Hydrogen in a spherical cavity with a screening cloud and a Robin wall: Temple and Lehmann bounds

In atomic units, H = −½∇² − 1/r + 0.3 − 0.004r² acts in the 3D continuum region r < 5, with ∂ψ/∂r = −½ψ at r = 5. The terms after the first two are the potential of a uniform cloud of charge −1 that fills the ball. Enclose E, the second level with ℓ = 0. Levels are counted within that sector.

Bounds, including intermediate ones, are rounded outwards (lower ones down, upper ones up). Gaps and percentages come from the printed numbers.

If E < ρ ≤ E₃, the third level, then (H − E)(H − ρ) ≥ 0. That gives Temple's E ≥ ⟨H⟩ − variance/(ρ − ⟨H⟩) whenever ⟨H⟩ < ρ. A polynomial with two nodes whose local energy Hψ/ψ is proved to exceed 0.873 shows that E₃ does too. Rounding down, take ρ = 0.87.

Put r = 5x and write the radial function as f(x). On 0 < x < 1,
  Hf = [−x f″ − 2f′ − (10 − 15x + 5x³)f]/(50x).
The measure is x² dx, and f needs f′(1) = −(5/2)f(1). The first three basis functions are
  f₁ = 7 − 5x,  Hf₁ = −(6/5)/x + 31/10 − (3/2)x − (7/10)x² + ½x³
  f₂ = 9x − 7x²,  Hf₂ = −(9/25)/x − 24/25 + (41/10)x − (21/10)x² − (9/10)x³ + (7/10)x⁴
  f₃ = 11x² − 9x³,  Hf₃ = −33/25 − (1/25)x + (51/10)x² − (27/10)x³ − (11/10)x⁴ + (9/10)x⁵
i, j | ⟨fᵢ, fⱼ⟩ | ⟨fᵢ, Hfⱼ⟩ | ⟨Hfᵢ, Hfⱼ⟩
1, 1 | 23/6 | −24/175 | 28097/126000
1, 2 | 167/60 | 113/2800 | 157609/1260000
2, 2 | 11/5 | 9707/63000 | 13859/144375
1, 3 | 227/105 | 117/1400 | 31279/433125
2, 3 | 101/56 | 11453/63000 | 385459/4620000
3, 3 | 43/28 | 75389/346500 | 15085783/150150000

The 2×2 secular equation ε² − 0.0936328ε − 0.0331584 ≈ 0 has roots −0.14120 and 0.23484 (rounded up), so E ≤ 0.23484. Lehmann's vector, which maximizes the Temple bound, is near
  f = f₁ − 2f₂ = 7 − 23x + 14x²,
  Hf = −(12/25)/x + 251/50 − (97/10)x + (7/2)x² + (23/10)x³ − (7/5)x⁴,
with ⟨H⟩ = 10009/47250 ≈ 0.2118 and variance 0.02621. Subtracting 0.02621/0.6582 ≈ 0.0398 gives E ≥ 0.1720.
The 3×3 secular equation ε³ − 0.906772ε² − 0.0400889ε + 0.0354411 ≈ 0 has roots −0.19815, 0.19700 and 0.90794 (rounded up), so E ≤ 0.19700. Lehmann's vector is near
  f = 2f₁ − 5f₂ + 2f₃ = 14 − 55x + 57x² − 18x³,
  Hf = −(3/5)/x + 209/25 − (1179/50)x + (193/10)x² + (1/10)x³ − (57/10)x⁴ + (9/5)x⁵,
with ⟨H⟩ = 92229/469700 ≈ 0.19636 and variance 0.01113. Subtracting 0.01113/0.6736 ≈ 0.01652 gives E ≥ 0.1798.

More polynomials close the gap, which is given relative to Δ = E₃ − E ≈ 0.681:
functions | Ritz upper | Temple with Ritz's vector | Lehmann lower | gap/Δ | seconds
2 | 0.235 | 0.156 | 0.176 | 0.087 | 0.002
3 | 0.197 | 0.176 | 0.179 | 0.026 | 0.004
4 | 0.19330 | 0.19093 | 0.19299 | 4.6e-4 | 0.005
5 | 0.193082 | 0.193000 | 0.193050 | 4.7e-5 | 0.007
7 | 0.1930770839 | 0.1930770818 | 0.1930770825 | 2.1e-9 | 0.009

At ρ = 0.87, raising the lower bound from 0.179 to 0.1930770825 closes 78% of the 3-function gap.

Local-energy bounds on the lowest level at four values of ℓ:
ℓ | lower | upper
0 | −0.21441 | −0.21440
1 | 0.15278 | 0.15279
2 | 0.34915 | 0.34916
3 | 0.57133 | 0.57134
So E lies above the lowest levels of ℓ = 0 and 1, and below every level of ℓ = 2 and 3.